SU(2) electrons at fillings 2/5, 2/3 and 3/2 of the lowest Landau level, with Rytova–Keldysh screening

Electrons with two degenerate flavours on the infinite plane are confined to the lowest Landau level, with ν particles per flux quantum. Lengths are in magnetic lengths ℓ, and energies in e²/ℓ. The sheet is polarizable, with screening length 5. The pair potential is v(r) = ∫₀^∞ exp(−z) dz/√(r² + 25z²), with transform v̂(k) = 2π/(k(1 + 5k)). We bound ε, the least interaction energy per particle less the uniform mean field, over all flavour states, in this projected model.

Bounds are rounded outwards: lower ones and their terms down, and upper ones (the trial states' energies) up. Gaps and percentages come from the printed numbers.

The guiding centres Rⱼ have a structure factor s = ⟨|Σⱼ exp(ik·Rⱼ)|²⟩/N ≥ 0, averaged over angles and without the mean density's peak. Write x = k² and [f] = ∫s f exp(−x/2) dx. A particle has on average aₘ = 2ν − 2(−1)ᵐ + [Lₘ] ≥ 0 partners of relative angular momentum m, with Laguerre's Lₘ(x). Swapping a pair's flavours gives −(−1)ᵐ, so the SU(2) generators' structure factor, also nonnegative, has moments [Lₘ]′ = 3 − (3/2)aₘ for even m and −3 + (1/2)aₘ for odd m. Pairs of holes can't be negative in number either, so aₘ ≥ 12 − 12/ν for odd m and 4 − 4/ν for even m. With U = v̂/(4π), ε = ε₀ + [U]/2, where ε₀ = −½∫U exp(−x/2) dx = −0.18719, rounded down. Since s ≥ 0, any W ≤ U has [W] ≤ [U], and any Y ≥ 0 has [Y] ≥ 0. A certificate is a W whose moment the constraints bound from below. Interval arithmetic proves each inequality for all x > 0.

ν = 2/5.
W = 0.045L₀ + 0.008L₁ = 0.053 − 0.008x ≤ U

x | 0.5 | 1 | 2 | 3.3 | 7 | 10 | 15
U | 0.1559 | 0.0833 | 0.0438 | 0.0273 | 0.0133 | 0.0094 | 0.0063
W | 0.0490 | 0.0450 | 0.0370 | 0.0266 | −0.0030 | −0.0270 | −0.0670

So [W] = 0.074 − 0.106ν + 0.045a₀ + 0.008a₁, and ε ≥ −0.18719 + 0.01580 = −0.17139.

ν = 2/3.
W = 0.0277L₀ + 0.0025L₁ = 0.0302 − 0.0025x ≤ U

x | 0.5 | 1 | 2 | 4 | 6 | 10 | 15
U | 0.1559 | 0.0833 | 0.0438 | 0.0227 | 0.0154 | 0.0094 | 0.0063
W | 0.0290 | 0.0277 | 0.0252 | 0.0202 | 0.0152 | 0.0052 | −0.0073

So [W] = 0.0504 − 0.0604ν + 0.0277a₀ + 0.0025a₁, and ε ≥ −0.18719 + 0.00506 = −0.18213.

ν = 3/2.
W = 0.0388L₀ + 0.0054L₁ = 0.0442 − 0.0054x ≤ U

x | 0.5 | 1 | 2 | 4 | 7 | 10 | 15
U | 0.1559 | 0.0833 | 0.0438 | 0.0227 | 0.0133 | 0.0094 | 0.0063
W | 0.0415 | 0.0388 | 0.0334 | 0.0226 | 0.0064 | −0.0098 | −0.0368

So [W] ≥ 0.00753 + 0.0388(a₀ − 4/3) + 0.0054(a₁ − 4), and ε ≥ −0.18719 + 0.00376 = −0.18343.

Upper bounds come from Hartree–Fock states with full flavours and one partly filled. Uniform occupation f of a flavour gives its particles fε₀.

State | ν = 2/5 | ν = 2/3 | ν = 3/2
uniform occupation | −0.0748 | −0.1247 | −0.1559
stripes | −0.1485 (period 4.5) | −0.1650 (period 4.7) | −0.1766 (period 4.4)
triangular Wigner crystal | −0.1562 | −0.1701 (of holes) | −0.1780
triangular crystal of 2-particle bubbles | −0.1513 | −0.1658 (of holes) | −0.1775

Optimized lower bounds follow, first from the pair constraints up to a given m, and last with one group of them left out.

Constraints | ν = 2/5 | ν = 2/3 | ν = 3/2 | Time
s ≥ 0 alone | −0.1872 | −0.1872 | −0.1872 | –
m ≤ 1 | −0.1710 | −0.1821 | −0.1835 | 0.05 s
m ≤ 3 | −0.1702 | −0.1821 | −0.1835 | 0.05 s
m ≤ 5 | −0.1702 | −0.1819 | −0.1835 | 0.07 s
m ≤ 7 | −0.1701 | −0.1816 | −0.1834 | 0.09 s
m ≤ 11 | −0.1700 | −0.1815 | −0.1834 | 0.1 s
m ≤ 15 | −0.1699 | −0.1814 | −0.1834 | 0.2 s
m ≤ 19 | −0.1699 | −0.1814 | −0.1834 | 0.3 s
m ≤ 19 without aₘ ≥ 0 | −0.1872 | −0.1872 | −0.1834 | –
m ≤ 19 without the flavour channel | −0.1701 | −0.1820 | −0.1834 | –
m ≤ 19 without hole pairs | – | – | −0.1872 | –

With gaps relative to the best trial energy:
At ν = 2/5, −0.1699 ≤ ε ≤ −0.1562 (8.8%); at maximal polarization, the pair constraints of the one partly filled flavour give ε ≥ −0.1696.
At ν = 2/3, −0.1814 ≤ ε ≤ −0.1701 (6.6%); at maximal polarization, the pair constraints of the one partly filled flavour give ε ≥ −0.1759.
At ν = 3/2, −0.1834 ≤ ε ≤ −0.1780 (3.0%); at maximal polarization, the pair constraints of the one partly filled flavour give ε ≥ −0.1832.

The first amplitudes at the relaxations' optima are uncertified, and 0 means under 0.0005.

m | 0 | 1 | 2 | 3 | 4 | 5 | 6 | 7
pseudopotential Vₘ | 0.319 | 0.242 | 0.207 | 0.186 | 0.170 | 0.159 | 0.150 | 0.142
ν = 2/5: aₘ with pair constraints | 0 | 0 | 0 | 0.83 | 3.48 | 1.87 | 0 | 0
in the best trial state | 0 | 0.59 | 0 | 2.01 | 0 | 2.12 | 0 | 1.28
ν = 2/3: aₘ with pair constraints | 0 | 0.40 | 3.01 | 2.81 | 0 | 0 | 0 | 3.24
in the best trial state | 0 | 2.14 | 0 | 2.70 | 0 | 3.04 | 0 | 2.76
ν = 3/2: aₘ with pair constraints | 1.33 | 4.00 | 1.40 | 5.56 | 1.69 | 4.00 | 1.33 | 4.00